Bounds on the pair-binding energy of a seven-site cluster with 16 bonds in the attractive Hubbard model

The seven sites have one orbital each, and the 16 bonds are 1–2–…–7, 1–3, 1–4, 1–5, 1–6, 1–7, 2–5, 2–7, 3–6, 4–7 and 5–7. The Hamiltonian is H = −t Σ hᵢⱼ + U Σ nᵢ↑nᵢ↓, where hᵢⱼ = Σσ (c†ᵢσ cⱼσ + h.c.) hops along a bond. Here t = 1 and U = −2, so energies are in units of t.

E(N) is the lowest energy of this finite lattice model with N electrons and any spin. We bound Δ = E(8) + E(6) − 2E(7).

Bounds are rounded outwards (lower ones down, upper ones up). Differences and percentages come from the printed numbers.

The one-electron levels are −4.663, −0.363, 0 (twice), 1, 1.300 and 2.726, so seven free electrons leave an open shell, with three in the two orbitals at 0.

energy | N = 6 | N = 7 | N = 8 | second difference
free electrons | −10.052 | −10.052 | −10.052 | 0.000
least interaction energy | −6 | −6 | −8 | −2
best determinant found (upper bounds) | −13.433 | −13.963 | −15.494 | −1.001
Lanczos vector (upper bounds) | −13.843 | −14.167 | −15.681 | −1.190

The Lanczos vectors have spins 0, 1/2 and 0. To prove Δ < 0, a lower bound on E(7) must exceed the mean of its neighbours' upper bounds, −14.762. For each N we minimize ⟨H⟩ over moments for which ⟨A†B⟩ is a positive semidefinite matrix and ⟨A†(Σnᵢ − N)⟩ = 0, averaging over the 12 permutations of the sites that preserve H, and verify the dual solution in interval arithmetic. For N = 7 every multiplet has a member with total Sᶻ = ½, so that is fixed too. At odd N, operators that lead to an impossible sector are set to annihilate the state. Rung 0 draws A and B from 1, cᵢσ, nᵢ, nᵢ↑nᵢ↓, cᵢ↑cᵢ↓ and the spins Sᵢ, and each later rung adds a family, all together with adjoints, spin-rotated images and i ↔ j.

rung | added | most moments | seconds | E(6) ≥ | E(7) ≥ | E(8) ≥ | Δ ≥ | Δ ≤
0 | – | 110 | 0.2 | −16.053 | −16.053 | −18.053 | −5.772 | 2.582
1 | nᵢ↓cᵢ↑ on the 7 sites | 154 | 0.2 | −14.250 | −14.540 | −15.861 | −1.777 | −0.444
2 | c†ⱼ↓cᵢ↑cᵢ↓ on the 16 bonds | 417 | 0.5 | −14.216 | −14.447 | −15.810 | −1.692 | −0.630
3 | nᵢcⱼ↑ on the 16 bonds | 710 | 1.1 | −13.909 | −14.289 | −15.697 | −1.272 | −0.946
4 | c†ᵢσ cⱼσ′ and cᵢσ cⱼσ′ on the 16 bonds | 887 | 1.7 | −13.873 | −14.248 | −15.690 | −1.229 | −1.028
5 | c†ₖ↓cᵢ↑cᵢ↓ on the 5 pairs i, k two bonds apart | 980 | 2.2 | −13.865 | −14.212 | −15.686 | −1.217 | −1.100
6 | nᵢcₖ↑ on the 5 pairs i, k two bonds apart | 1021 | 3.1 | −13.853 | −14.187 | −15.685 | −1.204 | −1.150
7 | Sᶻᵢcⱼ↑ + S⁻ᵢcⱼ↓ on the 16 bonds | 1524 | 7.8 | −13.847 | −14.178 | −15.683 | −1.196 | −1.168

Rung 1 is the first to prove Δ < 0, so no chemical potential makes N = 7 the ground state. Moving one electron between two separate copies that hold 7 each lowers their total energy by 1.168 to 1.196. Rung 4 shows that the determinants' −1.001 is too high. The last brackets on the three energies are 0.004, 0.011 and 0.002 wide, which makes that on Δ 0.028 wide, or 2.4% of the trial states' |Δ|.

Rung 7 gives these bounds when it is told less about the sector. With only the mean number fixed, it admits an equal mixture of 6 and 8 electrons, so no list of operators could prove Δ < 0.

rung 7 with | E(6) ≥ | E(7) ≥ | E(8) ≥ | Δ ≥ | Δ ≤
no condition on Sᶻ | −13.847 | −14.622 | −15.683 | −1.196 | −0.280
only ⟨Σnᵢ⟩ = N | −13.848 | −14.770 | −15.683 | −1.197 | 0.016

These are some of the last rung's uncertified moments, with the symmetry-averaged trial states' in brackets.

moment | N = 6 | N = 7 | N = 8
⟨n₁⟩ | 0.396 (0.395) | 0.392 (0.386) | 0.366 (0.366)
⟨n₂⟩ | 0.911 (0.909) | 1.267 (1.250) | 1.601 (1.601)
⟨n₃⟩ | 1.541 (1.547) | 1.496 (1.544) | 1.528 (1.529)
⟨n₅⟩ | 0.666 (0.666) | 0.655 (0.660) | 0.651 (0.651)
Σ⟨nᵢ↑nᵢ↓⟩ | 2.041 (2.036) | 2.254 (2.232) | 2.970 (2.968)

Around other electron numbers, rung 7 gives:

N | E(N) ≥ | E(N) ≤ | Δ ≥ | trial Δ | Δ ≤
3 | −10.357 | −10.356 | – | – | –
4 | −11.986 | −11.984 | 1.312 | 1.352 | 1.356
5 | −12.299 | −12.260 | −1.313 | −1.307 | −1.229
6 | −13.847 | −13.843 | 1.209 | 1.259 | 1.267
7 | −14.178 | −14.167 | −1.196 | −1.190 | −1.168
8 | −15.683 | −15.681 | 1.837 | 1.850 | 1.854
9 | −15.347 | −15.345 | −1.020 | −1.016 | −1.012
10 | −16.027 | −16.025 | 1.345 | 1.348 | 1.352
11 | −15.358 | −15.357 | – | – | –